Ground state of a quantum graph with one independent loop and four Dirichlet ends

The wires are AB, CD, CF, DE, DG, HK, AO, BO, KO of length 1; AI, BC, EH, HI, IJ, KL, EO of length 2. On each, the Hamiltonian is −d²/dx². At an end marked O, ψ = 0. At the vertices A to L, ψ is continuous and its outgoing slopes add up to zero. Bound the lowest level λ₁.

Bounds are rounded outwards (lower ones down, upper ones up), and the tabulated energies are rounded up. Gaps come from the printed bounds.

The total length is 23, and cutting CF, DG, IJ or KL would isolate a part from O, so rearrangement onto an interval with one free end gives λ₁ ≥ π²/2116 ≥ 0.00466.

The torsion function w solves −w″ = 1. Its vertex values, named after the vertices, obey Σ(own − neighbour's)/ℓ = Σℓ/2, summed over a vertex's wires, of lengths ℓ:

5A − 2B − I = 4
−2A + 5B − C = 4
−B + 5C − 2D − 2F = 4
−2C + 6D − 2E − 2G = 3
−2D + 4E − H = 5
−2C + 2F = 1
−2D + 2G = 1
−E + 4H − I − 2K = 5
−A − H + 3I − J = 6
−I + J = 2
−2H + 5K − L = 4
−K + L = 2

So (A, B, C, D, E, F, G, H, I, J, K, L) = (628, 614, 1310, 1343, 1124, 1373, 1406, 1180, 1408, 1660, 779, 1031)/126.

wire | ℓ | w, with x from the first end | maximum | ∫w | ∫w²
AB | 1 | 314/63 + 7x/18 − x²/2 | 5.060 at x = 7/18 | 5.01 | 25.1
AI | 2 | 314/63 + 86x/21 − x²/2 | 11.17 at I | 16.83 | 148.0
BC | 2 | 307/63 + 79x/21 − x²/2 | 10.40 at C | 15.94 | 132.1
CD | 1 | 655/63 + 16x/21 − x²/2 | 10.69 at x = 16/21 | 191/18 | 112.6
CF | 1 | 655/63 + x − x²/2 | 10.90 at F | 10.73 | 115.2
DE | 1 | 1343/126 − 26x/21 − x²/2 | 10.66 at D | 9.87 | 97.7
DG | 1 | 1343/126 + x − x²/2 | 11.16 at G | 10.99 | 120.8
EH | 2 | 562/63 + 11x/9 − x²/2 | 9.668 at x = 11/9 | 398/21 | 179.7
HI | 2 | 590/63 + 40x/21 − x²/2 | 11.18 at x = 40/21 | 21.21 | 225.4
HK | 1 | 590/63 − 169x/63 − x²/2 | 9.365 at H | 55/7 | 62.6
IJ | 2 | 704/63 + 2x − x²/2 | 13.175 at J | 25.02 | 313.6
KL | 2 | 779/126 + 2x − x²/2 | 8.183 at L | 15.03 | 113.7
AO | 1 | 314/63 − 565x/126 − x²/2 | 4.984 at A | 2.58 | 8.7
BO | 1 | 307/63 − 551x/126 − x²/2 | 4.873 at B | 2.52 | 8.3
EO | 2 | 562/63 − 218x/63 − x²/2 | 8.921 at E | 9.59 | 59.3
KO | 1 | 779/126 − 358x/63 − x²/2 | 6.183 at K | 3.17 | 13.3

For a positive function, the least value of −w″/w is a lower bound (Barta), so λ₁ ≥ 1/max w ≥ 0.07590. As a trial state, w gives λ₁ ≤ ∫w/∫w² ≈ 185.9/1736, at most 0.1071.

Grounding one more vertex (ψ = 0 there) gives a lowest level of at most λ₂. The new torsion function peaks at 459/46 for A, 11.53 for B, 11.52 for C, 11.26 for D, 10.75 for E, 12.14 for F, 12 for G, 8.348 for H, 9.240 for I, 10.20 for J, 10.77 for K and 12.31 for L. With H grounded it has A = 272/79, B = 296/79, C = 620/79, D = 1169/158, E = 391/79, F = 1319/158, G = 624/79, I = 452/79, J = 610/79, K = 3/2, L = 7/2 and peaks at F, so Barta gives λ₂ ≥ 0.119.

The energy of w is 185.9/1736 ≈ 0.1071, and its variance is 23/1736 − 0.1071² ≈ 0.00178. Temple's bound is 0.1071 − 0.00178/(0.119 − 0.1071), which leaves nothing. Each further step solves −v″ = w and replaces w by v. The table gives its energy and variance, and Temple's bound both with λ₂ ≥ 0.119 and with λ₂ ≥ 0.191, which an exact count of levels proves.

step | upper | variance | lower, with 0.119 | with 0.191 | smaller gap/upper | time so far
1 | 0.1071 | 0.00178 | no bound | 0.0858 | 20% | <1 ms
2 | 0.105441 | 2.95×10⁻⁵ | 0.10326 | 0.10509 | 0.33% | 2 ms
3 | 0.105315 | 3.82×10⁻⁶ | 0.105035 | 0.105270 | 0.043% | 4 ms
4 | 0.10529014 | 8.43×10⁻⁷ | 0.1052286 | 0.1052803 | 0.0093% | 7 ms